Certified correlations of a spin-½ Heisenberg strip with two sites, three triangles and one square per cell

Each cell n ∈ ℤ has spins aₙ and bₙ of length ½ (ħ = 1), and

H = Σₙ [aₙ·bₙ + bₙ·aₙ₊₁ + aₙ·aₙ₊₁ + 0.5 (aₙ·bₙ₊₁ + bₙ·aₙ₊₂)].

Bound the mean of O = aₙ·aₙ₊₁, averaged over n, in every ground state, and then other correlations.

Bounds are rounded outwards (lower ones down, upper ones up). Widths come from the printed bounds.

The spectrum of O runs from −0.75 to 0.25. A matrix-product state of bond dimension χ = 48 has energy at most U = −0.8703 per cell. A ground state of H is a trial state for H + tΣₙO, so if that operator's energy is at least L(t), then t⟨O⟩ ≥ L(t) − U.

For t = 0.25, that operator is the sum of the translates of

K = 0.3 a₂·b₂ + 0.45 a₃·b₃ + 0.25 a₄·b₄ + 0.25 b₁·a₂ + 0.45 b₂·a₃ + 0.3 b₃·a₄ + 0.625 a₂·a₃ + 0.625 a₃·a₄ + 0.15 a₂·b₃ + 0.35 a₃·b₄ + 0.35 b₁·a₃ + 0.15 b₂·a₄.

The sectors of K begin at −0.905 for total spin ½, −0.904 for 3/2, −0.623 for 5/2 and 1.0625 for 7/2. So ⟨O⟩ ≥ (−0.905 + 0.8703)/0.25 ≥ −0.139.

Averaged over translations, any state's density matrix on the consecutive sites a₁, b₁, a₂, b₂, a₃, b₃, a₄, b₄, a₅, b₅ (written a₁…b₅) has equal marginals on its first and last eight spins. Minimizing the energy over all such matrices, at round values of t picked with hindsight from the optimization below, gives:

t | L(t) | ⟨O⟩
−10 | −3.328 | ≤ 0.246
−5 | −2.095 | ≤ 0.245
−2 | −1.368 | ≤ 0.249
0.1 | −0.8816 | ≥ −0.113
0.2 | −0.8694 | ≥ 0.004
0.5 | −0.918 | ≥ −0.096

With t optimized for each side, and shown rounded, the interval closes as follows. Each row rests on separate certificates, which are not printed. At infinite t, H drops out, which leaves a bound on O alone, such as an end of its spectrum. Widths are fractions of the operator's spectral range.

best cluster tried of each length, by L(0) | L(0) | best t (lower, upper) | ⟨O⟩ | width | time
a₁…a₃ | −1.00001 | 1.29, −∞ | −0.366 to 0.25 | 62% | 0.04 s
a₁…b₃ | −1.00001 | 0.25, −∞ | −0.269 to 0.25 | 52% | 0.05 s
b₁…b₄ | −0.924 | 0.213, −∞ | −0.093 to 0.25 | 34% | 0.08 s
a₁…b₄ | −0.924 | 0.2054, −∞ | −0.055 to 0.25 | 31% | 0.1 s
a₁…a₅ | −0.904 | 0.201, −4.9 | −0.033 to 0.245 | 28% | 0.2 s
a₁…b₅ | −0.904 | 0.165, −4.9 | 0.017 to 0.245 | 23% | 0.7 s

Without any U, a₁…b₅ allows −0.468 to 0.25; with U = −0.531 (χ = 1), −0.461 to 0.25; with U = −0.805 (χ = 2), −0.226 to 0.25; with U = −0.858 (χ = 4), −0.056 to 0.247.

The same method bounds other means. The last two columns, from the density matrix that gives L(0) and from the trial state, are uncertified.

operator | spectral range | proved on a₁…b₅ | width | at L(0) | trial state
aₙ·bₙ | 1 | −0.637 to −0.212 | 43% | −0.436 | −0.431
aₙ·aₙ₊₁ | 1 | 0.017 to 0.245 | 23% | 0.222 | 0.209
aₙ·bₙ₊₁ | 1 | −0.400 to −0.102 | 30% | −0.252 | −0.217
bₙ·bₙ₊₁ | 1 | 0.147 to 0.245 | 9.8% | 0.222 | 0.210
aₙ·aₙ₊₂ | 1 | 0.089 to 0.237 | 15% | 0.180 | 0.147
bₙ·bₙ₊₂ | 1 | 0.082 to 0.237 | 16% | 0.180 | 0.145
aₙ·bₙ₊₂ | 1 | −0.297 to −0.047 | 25% | −0.176 | −0.121
aₙ·aₙ₊₃ | 1 | −0.020 to 0.237 | 26% | 0.180 | 0.100
bₙ·bₙ₊₃ | 1 | 0.041 to 0.237 | 20% | 0.180 | 0.101

These averages over n have consequences. The term aₙ·aₙ₊₁ has a positive mean energy, at least 0.017. The sign of ⟨aₙ·aₙ₊₃⟩ stays open.